Moment hierarchy for the spin-1/2 XY model on the rhombus-decorated square lattice

Spins 1/2 with Pauli matrices X, Y, Z sit on the infinite square lattice with every bond replaced by two paths of two bonds. Its 2D cell has five sites (A, B1 to B4), and B1(0,1) is B1 shifted by (0,1) cells. Each cell's eight bonds are equivalent, with J = 1: A–B1, A–B1(0,1), A–B2, A–B2(1,0), A–B3, A–B3(−1,0), A–B4, A–B4(0,1).
H = Σ J (XᵢXⱼ + YᵢYⱼ) counts each bond once. Bound the ground-state energy per site, e.

Bounds and proved ranges are rounded outwards (lower ends down, upper ends up). Gaps and percentages come from the printed numbers.

Let t be the mean of ⟨XX + YY⟩ over the bonds. Then e = 1.6 t. Averaged over spin rotations about z, a bond has ⟨XX⟩ = ⟨YY⟩ = t/2. Squares give a first bound. Products are symmetrized, so that anticommuting strings cancel, and a string outside H is bounded by ±1.
Call A site 0 and B1, B2, B3, B4, B1(0,1), B2(1,0), B3(−1,0), B4(0,1) sites 1 to 8, with T₁ = X₀X₁+X₀X₂+X₀X₃+X₀X₄+X₀X₅+X₀X₆+X₀X₇+X₀X₈+Y₀Y₁+Y₀Y₂+Y₀Y₃+Y₀Y₄+Y₀Y₅+Y₀Y₆+Y₀Y₇+Y₀Y₈. For V = 12 + T₁,
  0 ≤ V² = 144 + 24T₁ + T₁².
On average T₁ = 8t and T₁² ≤ 144, so 192t ≥ −288.
Multiplying by 0.008333 gives e ≥ −2.39991 + R, with the remainder R = 0.00007 t (rounded away from zero). Since t ≥ −2, R ≥ −0.00014. So e ≥ −2.4001.

Any state bounds e from above. These repeat a unit along the given cell vectors, perhaps with commuting or disjoint gates on top, so that interval arithmetic can evaluate them on the infinite lattice.
optimized unit | repeated by | e ≤
five unentangled spins | (1,0) (0,1) | −1.6 + 10⁻⁶
five spins with 8 commuting gates exp(−iθSᶻSᶻ), one a bond, in local axes | (1,0) (0,1) | −1.7008
one 15-site cluster | (1,0) (0,3) | −1.6719
one 15-site cluster joined by three 4-site gates | (1,1) (1,−2) | −1.7069

The matrix ⟨P†Q⟩ over any list of operators is positive semidefinite in every state. A ground state averaged over symmetries keeps its energy, so entries can be equated under translations and 16 point operations, and many vanish or coincide by spin symmetries and time reversal. Optimizing over the remaining entries, or moments, is a semidefinite program, whose dual certificate is verified in interval arithmetic. Lists are centred on A and B1, with 1 included, and reach is the sum of an operator's sites' distances from the centre, in bonds. For example, with A, B1, B2, B3 as sites 0 to 3, the matrix's real part includes
P \ Q | X₀ | X₁ | X₂ | iZ₀Y₂ | iZ₀Y₃
X₀ | 1 | (1/2)t | (1/2)t | (1/2)t | (1/2)t
X₁ | (1/2)t | 1 | ⟨X₁X₂⟩ | 0 | 0
X₂ | (1/2)t | ⟨X₁X₂⟩ | 1 | −⟨Z₀Z₂⟩ | 0
iZ₀Y₂ | (1/2)t | 0 | −⟨Z₀Z₂⟩ | 1 | ⟨Y₂Y₃⟩
iZ₀Y₃ | (1/2)t | 0 | 0 | ⟨Y₂Y₃⟩ | 1

rung | operators added (how many at each centre) | moments | e ≥ | relative gap to −1.7069 | seconds
1 | X, Y, Z to reach 1 (27+9); H's own bond strings to reach 1 (16+4) | 14 | −2.2628 | 33% | <0.1
2 | X, Y, Z to reach 5 (255+192); H's own bond strings to reach 7 (128+128) | 332 | −2.2628 | 33% | 0.5
3 | other Pauli strings on bonds to reach 3 (112+112) | 501 | −1.7696 | 3.7% | 1
4 | products of spins two steps apart to reach 2 (288+126) | 1392 | −1.7338 | 1.6% | 4
5 | X, Y, Z to reach 8 (507+570); H's own bond strings to reach 9 (208+184); other Pauli strings on bonds to reach 9 (728+644) | 4319 | −1.7284 | 1.3% | 53
Three-spin products live on connected triples.

Starting from rung 4's −1.7338, each group of operators is either dropped or extended by one shell, and the extensions' gains were used to choose rung 5:
operators | e ≥ if dropped | next reach (how many) | moments | e ≥ if extended
X, Y, Z | −1.7530 | 6 (291+336) | 1452 | −1.7308
H's own bond strings | −1.7343 | 9 (208+184) | 1745 | −1.7338
other Pauli strings on bonds | −1.7377 | 5 (280+196) | 1984 | −1.7313
products of spins two steps apart | −1.7696 | not run | – | –
three-spin products | absent | 2 (756+27) | 2793 | −1.7313
Dropping products of spins two steps apart costs most, 0.0358 or 133% of that rung's gap. Of the extensions that were run, that of X, Y, Z gains most, 0.003 or 11% of that rung's gap. Adding other Pauli strings on bonds gained 0.4932 at first, but only 0.0039 of that is lost by dropping them now.

Rung 5 raises the −2.4001 worked out above to −1.7284, with a separate certificate that isn't printed. So −1.7284 ≤ e ≤ −1.7069, which is 0.1069 to 0.1284 below the unentangled state's −1.6. Quantum Monte Carlo on 980 sites at temperature 1/10 gives an uncertified −1.7182 ± 0.0004, 47% of the way from the lower bound to the upper. Minimizing and maximizing a mean under rung 4 and e ≤ −1.7069 bounds it too.
symmetry-averaged mean | rung 5, uncertified | proved range
XX on A–A(1,0) (2 steps) | 0.437 | 0.355 to 0.507
XX on A–B1(1,0) (3 steps) | −0.447 | −0.505 to −0.363
XX on A–B1(0,−1) (3 steps) | −0.445 | −0.516 to −0.346
XX on A–A(1,1) (4 steps) | 0.412 | 0.258 to 0.540
XX on A–A(2,0) (4 steps) | 0.407 | 0.208 to 0.578